Li₃Be¹²⁺ as a rectangle: a lower bound from the local energy, built term by term

An electron moves around these fixed nuclei, with positions (x, y, z) in bohr:
  1: charge 4 at (0.365, 0.261, 0)
  2: charge 3 at (0.365, −0.439, 0)
  3: charge 3 at (−0.615, 0.261, 0)
  4: charge 3 at (−0.615, −0.439, 0)
E is the ground-state energy. In atomic units, without the constant repulsion between the nuclei, H = −∇²/2 + V, where V is the sum over the nuclei of −(charge)/(distance from the nucleus). Write Δ for ∇².
A variational calculation with many Gaussians gives E ≈ −18.75 (computed). The task is to prove a lower bound without a basis set.

Terms that are alike share a coefficient, and are written as sums:
  Σ is over all the nuclei
  Σ_A is over nucleus 1
  Σ_B is over nucleus 2
  Σ_C is over nucleus 3
  Σ_D is over nucleus 4
  Σ_K is over the pair (1, 2), 0.70 apart
  Σ_L is over the pair (3, 4), 0.70 apart
  Σ_M is over the pair (1, 3), 0.98 apart
  Σ_N is over the pair (2, 4), 0.98 apart
  Σ_O is over the pair (1, 4), 1.2 apart
  Σ_P is over the pair (2, 3), 1.2 apart
Inside a sum, a is the electron's distance from the first nucleus and b from the second. So |∇a| = 1 and Δa = 2/a, and c = ∇a·∇b is the cosine of the angle between the directions to the two nuclei. Also r² = x² + y² + z².

The local energy of φ = exp(−S) is
  W = Hφ/φ = V + ΔS/2 − |∇S|²/2.
For any state ψ, integration by parts gives ⟨ψ|H − W|ψ⟩ = ∫|∇ψ − ψ∇φ/φ|²/2 ≥ 0, so E ≥ inf W (Barta's inequality). Here S must be finite inside the region. It may have cusps, but no kink across a surface, which would add a delta function to W. W is concave in the coefficients of S, so optimizing them is a convex problem with one constraint for each configuration, and only a few constraints are active. Adding a multiple of f to S changes W at the rate Δf/2 − ∇S·∇f. It can raise the best bound by at most its coefficient times the sum of these rates, weighted by the active constraints' Lagrange multipliers. Limits are for ε → 0⁺. Where W diverges, the constraint is that its leading coefficient is not negative, and the rates are those of that coefficient. The rates use the printed coefficients. Multipliers and optimized values are only computed. The multipliers add up to 1, apart from those where W diverges, and negligible ones are left out. “Proved” means that W ≥ the bound was verified for all configurations by interval arithmetic on boxes, with 1/r as a coordinate far away, and with each pole bounded through its coefficient. Proved bounds are rounded down, and the gaps and their percentages come from the bounds and E as printed.

Start with S = α Σ_A(a) + β Σ_B(a) + γ Σ_C(a) + δ Σ_D(a), a product of orbitals on all the nuclei. W's poles at the nuclei must not be negative, so α ≥ 4, β ≥ 3, γ ≥ 3 and δ ≥ 3. But far away all the ∇a are parallel, so |∇S|² tends to at least 169, and the best bound is only −169/2. S needs each cusp only near its own nucleus.

Each new term comes from a scan of simple ones, with additive constants sized from the variational calculation. Every candidate in turn is added, with all the coefficients roughly optimized, and one is picked by how close its bound comes to the computed E, with a penalty for a long formula. The other candidates shown are sampled afterwards, favouring those that gain, but leaving out any that beat it or nearly tie. Pairs of the candidates shown are tried too, though some may be skipped. A pair is kept only if it looks clearly better than those tried that include the term picked and have no tiny coefficient. The search also tries dropping a term that it added earlier. These tries are reported only when they are adopted.

Round 1. About 420 candidates are tried for a term ηf, including these:
  f = ln(2 Σ_A(exp(−3a)) + Σ_B(exp(−3a)) + Σ_C(exp(−3a)) + Σ_D(exp(−3a))).
  f = Σ_D(ln(0.3 + a²)), Δf = Σ_D(6/(0.3 + a²) − 4a²/(0.3 + a²)²).
  f = Σ_L((a − b)²), Δf = Σ_L(12 − 4a/b − 4b/a − 4c).
  f = ln(Σ_A(exp(−5a)) + 0.7 Σ_B(exp(−5a)) + Σ_C(exp(−5a)) + Σ_D(exp(−5a))).
  f = Σ_O(ln(0.3 + ab)), Δf = Σ_O(2a/(b(0.3 + ab)) + 2b/(a(0.3 + ab)) + 2c/(0.3 + ab) − a²/(0.3 + ab)² − b²/(0.3 + ab)² − 2abc/(0.3 + ab)²).
  f = Σ_N(ln(a² + b²)), Δf = Σ_N(12/(a² + b²) − 4a²/(a² + b²)² − 4b²/(a² + b²)² − 8abc/(a² + b²)²).
With all the coefficients optimized again:
  f | best η | bound
  ln(2 Σ_A(exp(−3a)) + Σ_B(exp(−3a)) + Σ_C(exp(−3a)) + Σ_D(exp(−3a))) | −1.3 | −19.5
  Σ_D(ln(0.3 + a²)) | no gain (meaning under about 1% of what is left to gain)
  Σ_L((a − b)²) | −1.4 | −52.5
  ln(Σ_A(exp(−5a)) + 0.7 Σ_B(exp(−5a)) + Σ_C(exp(−5a)) + Σ_D(exp(−5a))) | −0.62 | −21.1
  Σ_O(ln(0.3 + ab)) | 2.8 | −26.8
  Σ_N(ln(a² + b²)) | no gain
Keep ln(2 Σ_A(exp(−3a)) + Σ_B(exp(−3a)) + Σ_C(exp(−3a)) + Σ_D(exp(−3a))), so that S = α Σ_A(a) + β Σ_B(a) + γ Σ_C(a) + δ Σ_D(a) + η ln(2 Σ_A(exp(−3a)) + Σ_B(exp(−3a)) + Σ_C(exp(−3a)) + Σ_D(exp(−3a))).
With η = −1.27, δ = 0.4, γ = 0, β = 0.18 and α = 0.7, E ≥ −19.49 is proved, which leaves a gap of 0.74 to the computed E.

Round 2. About 410 candidates are tried for a term ζf, including these:
  f = ln(Σ_A(exp(−5a)) + 2 Σ_B(exp(−5a)) + Σ_C(exp(−5a)) + Σ_D(exp(−5a))).
  f = ln(Σ(exp(−5a))), for which, with m for the sum, ∇m = Σ((−5 exp(−5a))∇a), Δm = Σ((25 − 10/a) exp(−5a)) and Δf = Δm/m − |∇m|²/m².
  f = Σ_C(ln(0.3 + a²)), Δf = Σ_C(6/(0.3 + a²) − 4a²/(0.3 + a²)²).
  f = ln(Σ_A(exp(−5a)) + 0.5 Σ_B(exp(−5a)) + Σ_C(exp(−5a)) + Σ_D(exp(−5a))).
  f = Σ_L(1/(0.3 + ab)), Δf = Σ_L(−2a/(b(0.3 + ab)²) − 2b/(a(0.3 + ab)²) − 2c/(0.3 + ab)² + 2a²/(0.3 + ab)³ + 2b²/(0.3 + ab)³ + 4abc/(0.3 + ab)³).
  f = y/(0.3 + r²), Δf = 8r²y/(0.3 + r²)³ − 10y/(0.3 + r²)².
  f = Σ_O((a − b)⁴), Δf = Σ_O(8(a − b)³/a − 8(a − b)³/b + 24(1 − c)(a − b)²).
With all the coefficients optimized again:
  f | best ζ | bound
  ln(Σ_A(exp(−5a)) + 2 Σ_B(exp(−5a)) + Σ_C(exp(−5a)) + Σ_D(exp(−5a))) | no gain
  ln(Σ(exp(−5a))) | 0.059 | −19.43
  Σ_C(ln(0.3 + a²)) | −0.092 | −19.45
  ln(Σ_A(exp(−5a)) + 0.5 Σ_B(exp(−5a)) + Σ_C(exp(−5a)) + Σ_D(exp(−5a))) | 0.21 | −19.24
  Σ_L(1/(0.3 + ab)) | no gain
  y/(0.3 + r²) | 0.049 | −19.40
  Σ_O((a − b)⁴) | −0.030 | −19.26
Keep ln(Σ_A(exp(−5a)) + 0.5 Σ_B(exp(−5a)) + Σ_C(exp(−5a)) + Σ_D(exp(−5a))), so that S = α Σ_A(a) + β Σ_B(a) + γ Σ_C(a) + δ Σ_D(a) + η ln(2 Σ_A(exp(−3a)) + Σ_B(exp(−3a)) + Σ_C(exp(−3a)) + Σ_D(exp(−3a))) + ζ ln(Σ_A(exp(−5a)) + 0.5 Σ_B(exp(−5a)) + Σ_C(exp(−5a)) + Σ_D(exp(−5a))).
With ζ = 0.2, η = −1.67, δ = 0.1, γ = 0.14, β = 0.25 and α = 0.54, E ≥ −19.26 is proved, which leaves a gap of 0.51.
At the optimum, the active constraints are:
  (1) (0.2, 0.11, 0.27), 0.35 from nucleus 1: multiplier 0.67
  (2) (0.463, 0.363, 0), 0.14 from nucleus 1: multiplier 0.22
  (3) (0.41, −0.55, 0), 0.12 from nucleus 2: multiplier 0.08
  (4) (−0.28, 0.06, 0.09), 0.40 from nucleus 3: multiplier 0.03

Round 3. About 410 candidates are tried for a term κf, including these:
  f = Σ_P(ab/(0.1 + a + b)), Δf = Σ_P(2a/(b(0.1 + a + b)) + 2b/(a(0.1 + a + b)) + 2c/(0.1 + a + b) − 2a(2 + c)/(0.1 + a + b)² − 2b(2 + c)/(0.1 + a + b)² + 4ab(1 + c)/(0.1 + a + b)³).
  f = ln(Σ_A(exp(−8a)) + Σ_B(exp(−8a)) + Σ_C(exp(−8a)) + 30 Σ_D(exp(−8a))).
  f = Σ_K(ln(a + b)), Δf = Σ_K(2/(a(a + b)) + 2/(b(a + b)) − 2(1 + c)/(a + b)²).
  f = ln(0.03 Σ_A(exp(−5a)) + Σ_B(exp(−5a)) + Σ_C(exp(−5a)) + Σ_D(exp(−5a))).
  f = Σ_O((a − b)²), Δf = Σ_O(12 − 4a/b − 4b/a − 4c).
  f = Σ_P(ln(a² + b²)), Δf = Σ_P(12/(a² + b²) − 4a²/(a² + b²)² − 4b²/(a² + b²)² − 8abc/(a² + b²)²).
With all the coefficients optimized again:
  f | rates at (1), (2), (3), (4) | weighted sum | best κ | bound
  Σ_P(ab/(0.1 + a + b)) | −0.064, −1.6, 2.4, 0.60 | −0.18 | −1.1 | −19.13
  ln(Σ_A(exp(−8a)) + Σ_B(exp(−8a)) + Σ_C(exp(−8a)) + 30 Σ_D(exp(−8a))) | 14, −17, −27, −8.2 | 3.2 | 0.0023 | −19.24
  Σ_K(ln(a + b)) | −1.1, −2.5, −1.9, 0.046 | −1.4 | −0.12 | −19.15
  ln(0.03 Σ_A(exp(−5a)) + Σ_B(exp(−5a)) + Σ_C(exp(−5a)) + Σ_D(exp(−5a))) | 3.9, 6.6, −17, −5.6 | 2.5 | 0.017 | −19.22
  Σ_O((a − b)²) | 5.1, −15, 2.6, 3.3 | 0.42 | no gain
  Σ_P(ln(a² + b²)) | 2.55, −5.82, −4.77, 5.70 | 0.22 | 0.069 | −19.23
Keep Σ_P(ab/(0.1 + a + b)), so that S = α Σ_A(a) + β Σ_B(a) + γ Σ_C(a) + δ Σ_D(a) + η ln(2 Σ_A(exp(−3a)) + Σ_B(exp(−3a)) + Σ_C(exp(−3a)) + Σ_D(exp(−3a))) + ζ ln(Σ_A(exp(−5a)) + 0.5 Σ_B(exp(−5a)) + Σ_C(exp(−5a)) + Σ_D(exp(−5a))) + κ Σ_P(ab/(0.1 + a + b)).
With κ = −1, ζ = 0.18, η = −1.79, δ = −0.2, γ = 0.55, β = 0.72 and α = 0.06, E ≥ −19.15 is proved, which leaves a gap of 0.40.
At the optimum, the active constraints are:
  (1) (0.19, 0.12, 0.31), 0.38 from nucleus 1: multiplier 0.38
  (2) (0.54, 0.11, 0), 0.23 from nucleus 1: multiplier 0.23
  (3) (−0.27, 0.07, 0.27), 0.48 from nucleus 3: multiplier 0.18
  (4) (−0.74, 0.1, 0), 0.20 from nucleus 3: multiplier 0.12
  (5) (0.44, 0.34, 0), 0.11 from nucleus 1: multiplier 0.09

Round 4. About 400 candidates are tried for a term νf, including these:
  f = Σ_L(ln(a² + b²)), Δf = Σ_L(12/(a² + b²) − 4a²/(a² + b²)² − 4b²/(a² + b²)² − 8abc/(a² + b²)²).
  f = Σ_M(ln(a + b)), Δf = Σ_M(2/(a(a + b)) + 2/(b(a + b)) − 2(1 + c)/(a + b)²).
  f = Σ_P(ln(0.03 + (a − b)²)), Δf = Σ_P(4(a − b)/(a(0.03 + (a − b)²)) − 4(a − b)/(b(0.03 + (a − b)²)) + 4(1 − c)/(0.03 + (a − b)²) + 8(a − b)²(c − 1)/(0.03 + (a − b)²)²).
  f = Σ_P(1/(a² + b²)), Δf = Σ_P(−12/(a² + b²)² + 8a²/(a² + b²)³ + 8b²/(a² + b²)³ + 16abc/(a² + b²)³).
With all the coefficients optimized again:
  f | rates at (1), (2), (3), (4), (5) | weighted sum | best ν | bound
  Σ_L(ln(a² + b²)) | 1.1, −4.2, 3.5, 11, −6.1 | 0.85 | 0.016 | −19.12
  Σ_M(ln(a + b)) | −0.47, −2.5, 0.68, −0.96, 0.28 | −0.72 | −0.18 | −19.03
  Σ_P(ln(0.03 + (a − b)²)) | −1.1, −19, −20, −8.7, −6.5 | −10 | no gain
  Σ_P(1/(a² + b²)) | −0.13, 2.3, −1.2, 2.1, 4.0 | 0.88 | 0.019 | −19.12
Keep Σ_M(ln(a + b)), so that S = α Σ_A(a) + β Σ_B(a) + γ Σ_C(a) + δ Σ_D(a) + η ln(2 Σ_A(exp(−3a)) + Σ_B(exp(−3a)) + Σ_C(exp(−3a)) + Σ_D(exp(−3a))) + ζ ln(Σ_A(exp(−5a)) + 0.5 Σ_B(exp(−5a)) + Σ_C(exp(−5a)) + Σ_D(exp(−5a))) + κ Σ_P(ab/(0.1 + a + b)) + ν Σ_M(ln(a + b)).
With ν = −0.18, κ = −0.9, ζ = 0.16, η = −1.72, δ = −0.2, γ = 0.7, β = 0.69 and α = 0.29, E ≥ −19.05 is proved, which leaves a gap of 0.30.

So far, S = 0.29 Σ_A(a) + 0.69 Σ_B(a) + 0.7 Σ_C(a) − 0.2 Σ_D(a) − 1.72 ln(2 Σ_A(exp(−3a)) + Σ_B(exp(−3a)) + Σ_C(exp(−3a)) + Σ_D(exp(−3a))) + 0.16 ln(Σ_A(exp(−5a)) + 0.5 Σ_B(exp(−5a)) + Σ_C(exp(−5a)) + Σ_D(exp(−5a))) − 0.9 Σ_P(ab/(0.1 + a + b)) − 0.18 Σ_M(ln(a + b))
gives E ≥ −19.05. The gap is 1.6% of the binding energy, −E.

The search went further. Those steps are left out, as each gained little or was not proved, but they did lead to a better bound. The best one proved is E ≥ −19.02, which leaves a gap of 0.27, and comes from
  S = 0.333 Σ_A(a) + 0.801 Σ_B(a) + 0.655 Σ_C(a) − 0.14 Σ_D(a) − 1.74 ln(2 Σ_A(exp(−3a)) + Σ_B(exp(−3a)) + Σ_C(exp(−3a)) + Σ_D(exp(−3a))) + 0.17 ln(Σ_A(exp(−5a)) + 0.5 Σ_B(exp(−5a)) + Σ_C(exp(−5a)) + Σ_D(exp(−5a))) − 0.6 Σ_P(ab/(0.1 + a + b)) − 0.23 Σ_M(ln(a + b)) − 0.4 Σ_B(ln(1 + a)).